Power iteration with two-sided bounds for the quantum dimer model on a strip of six triangles

The bonds ⟨ij⟩ are 1–2, 1–3, 2–3, 2–4, 3–4, 3–5, 4–5, 4–6, 5–6, 5–7, 6–7, 6–8, 7–8. The states are the coverings of all sites by disjoint bonds. Each way of re-pairing two dimers has amplitude −t, and adds v to the energy of the covering that allows it. Enclose the lowest eigenvalue E₀ for
  (a) t = 1; v = 0
  (b) t = 3; v = 2
  (c) t = 1; v = −1
  (d) t = 1; v = −2

Bounds are rounded outwards (lower ones down, upper ones up). Percentages come from the rounded numbers as printed.

(a) No off-diagonal element is positive, so by Perron–Frobenius some ground state is nonnegative and has every symmetry. Up to the site permutation (1 8)(2 7)(3 6)(4 5), the amplitudes (with their weights) are ψ₁ on [1–2 3–4 5–6 7–8] (1), ψ₂ on [1–2 3–4 5–7 6–8] (2), ψ₃ on [1–2 3–5 4–6 7–8] (1), ψ₄ on [1–3 2–4 5–7 6–8] (1). The weight w counts the configurations that share an amplitude. H is symmetric for the squared norm Σ wψ², and ⟨H⟩ = Σ wψ(Hψ)/Σ wψ². On the amplitudes, H acts as
  (Hψ)₁ = −2ψ₂ − ψ₃
  (Hψ)₂ = −ψ₁ − ψ₄
  (Hψ)₃ = −ψ₁
  (Hψ)₄ = −2ψ₂

For any positive ψ, E₀ lies between the least and the greatest ratio Hψ/ψ (Collatz–Wielandt), taken entry by entry. A well-chosen constant minus H amplifies the ground state. Apply 2 − H repeatedly, removing common factors. Each row gives valid bounds, rounded outwards, with the first entry that sets each, and the best are kept:
ψ | Hψ | least ratio | greatest ratio
(1, 1, 1, 1) | (−3, −2, −1, −2) | −3.0000 (ψ₁) | −1.0000 (ψ₃)
(5, 4, 3, 4) | (−11, −9, −5, −8) | −2.2500 (ψ₂) | −1.6666 (ψ₃)
(21, 17, 11, 16) | (−45, −37, −21, −34) | −2.1765 (ψ₂) | −1.9090 (ψ₃)
(87, 71, 43, 66) | (−185, −153, −87, −142) | −2.1550 (ψ₂) | −2.0232 (ψ₃)
(359, 295, 173, 274) | (−763, −633, −359, −590) | −2.1533 (ψ₄) | −2.0751 (ψ₃)
The last ψ has ⟨H⟩ = −871154/407936 ≤ −2.1355.

Hence −2.1533 ≤ E₀ ≤ −2.1355, a gap of 0.83% of the trial energy's depth below the best unsymmetrized configuration (at 0). Numerically (uncertified) E₀ ≈ −2.1358, so the lower bound has 98% of the slack.

(b) Now
  (Hψ)₁ = 6ψ₁ − 6ψ₂ − 3ψ₃
  (Hψ)₂ = −3ψ₁ + 4ψ₂ − 3ψ₄
  (Hψ)₃ = −3ψ₁ + 2ψ₃
  (Hψ)₄ = −6ψ₂ + 4ψ₄

Apply 7 − H repeatedly:
ψ | Hψ | least ratio | greatest ratio
(1, 1, 1, 1) | (−3, −2, −1, −2) | −3.0000 (ψ₁) | −1.0000 (ψ₃)
(10, 9, 8, 9) | (−18, −21, −14, −18) | −2.3334 (ψ₂) | −1.7500 (ψ₃)
(88, 84, 70, 81) | (−186, −171, −124, −180) | −2.2223 (ψ₄) | −1.7714 (ψ₃)
(802, 759, 614, 747) | (−1584, −1611, −1178, −1566) | −2.1226 (ψ₂) | −1.9185 (ψ₃)
The last ψ has ⟨H⟩ = −5608960/2730371 ≤ −2.0542.

Hence −2.1226 ≤ E₀ ≤ −2.0542, a gap of 1.7% of the trial energy's depth below the best unsymmetrized configuration (at 2). Numerically E₀ ≈ −2.0560, so the lower bound has 97% of the slack.

(c) Now
  (Hψ)₁ = −3ψ₁ − 2ψ₂ − ψ₃
  (Hψ)₂ = −ψ₁ − 2ψ₂ − ψ₄
  (Hψ)₃ = −ψ₁ − ψ₃
  (Hψ)₄ = −2ψ₂ − 2ψ₄

Apply −H repeatedly:
ψ | Hψ | least ratio | greatest ratio
(1, 1, 1, 1) | (−6, −4, −2, −4) | −6.0000 (ψ₁) | −2.0000 (ψ₃)
(3, 2, 1, 2) | (−14, −9, −4, −8) | −4.6667 (ψ₁) | −4.0000 (ψ₃)
(14, 9, 4, 8) | (−64, −40, −18, −34) | −4.5715 (ψ₁) | −4.2500 (ψ₄)
(32, 20, 9, 17) | (−145, −89, −41, −74) | −4.5556 (ψ₃) | −4.3529 (ψ₄)
(145, 89, 41, 74) | (−654, −397, −186, −326) | −4.5366 (ψ₃) | −4.4054 (ψ₄)
The last ψ has ⟨H⟩ = (−94830 − 70666 − 7626 − 24124)/(21025 + 15842 + 1681 + 5476) ≤ −4.4804.

Hence −4.5366 ≤ E₀ ≤ −4.4804, a gap of 3.8% of the trial energy's depth below the best unsymmetrized configuration (at −3). Numerically E₀ ≈ −4.4812, so the lower bound has 99% of the slack.

(d) Now
  (Hψ)₁ = −6ψ₁ − 2ψ₂ − ψ₃
  (Hψ)₂ = −ψ₁ − 4ψ₂ − ψ₄
  (Hψ)₃ = −ψ₁ − 2ψ₃
  (Hψ)₄ = −2ψ₂ − 4ψ₄

Apply −2 − H repeatedly:
ψ | Hψ | least ratio | greatest ratio
(1, 1, 1, 1) | (−9, −6, −3, −6) | −9.0000 (ψ₁) | −3.0000 (ψ₃)
(7, 4, 1, 4) | (−51, −27, −9, −24) | −9.0000 (ψ₃) | −6.0000 (ψ₄)
(37, 19, 7, 16) | (−267, −129, −51, −102) | −7.2858 (ψ₃) | −6.3750 (ψ₄)
(193, 91, 37, 70) | (−1377, −627, −267, −462) | −7.2163 (ψ₃) | −6.6000 (ψ₄)
(991, 445, 193, 322) | (−7029, −3093, −1377, −2178) | −7.1348 (ψ₃) | −6.7639 (ψ₄)
The last ψ has ⟨H⟩ = −10685586/1519064 ≤ −7.0343.

Hence −7.1348 ≤ E₀ ≤ −7.0343, a gap of 9.7% of the trial energy's depth below the best unsymmetrized configuration (at −6). Numerically E₀ ≈ −7.0386, so the lower bound has 96% of the slack.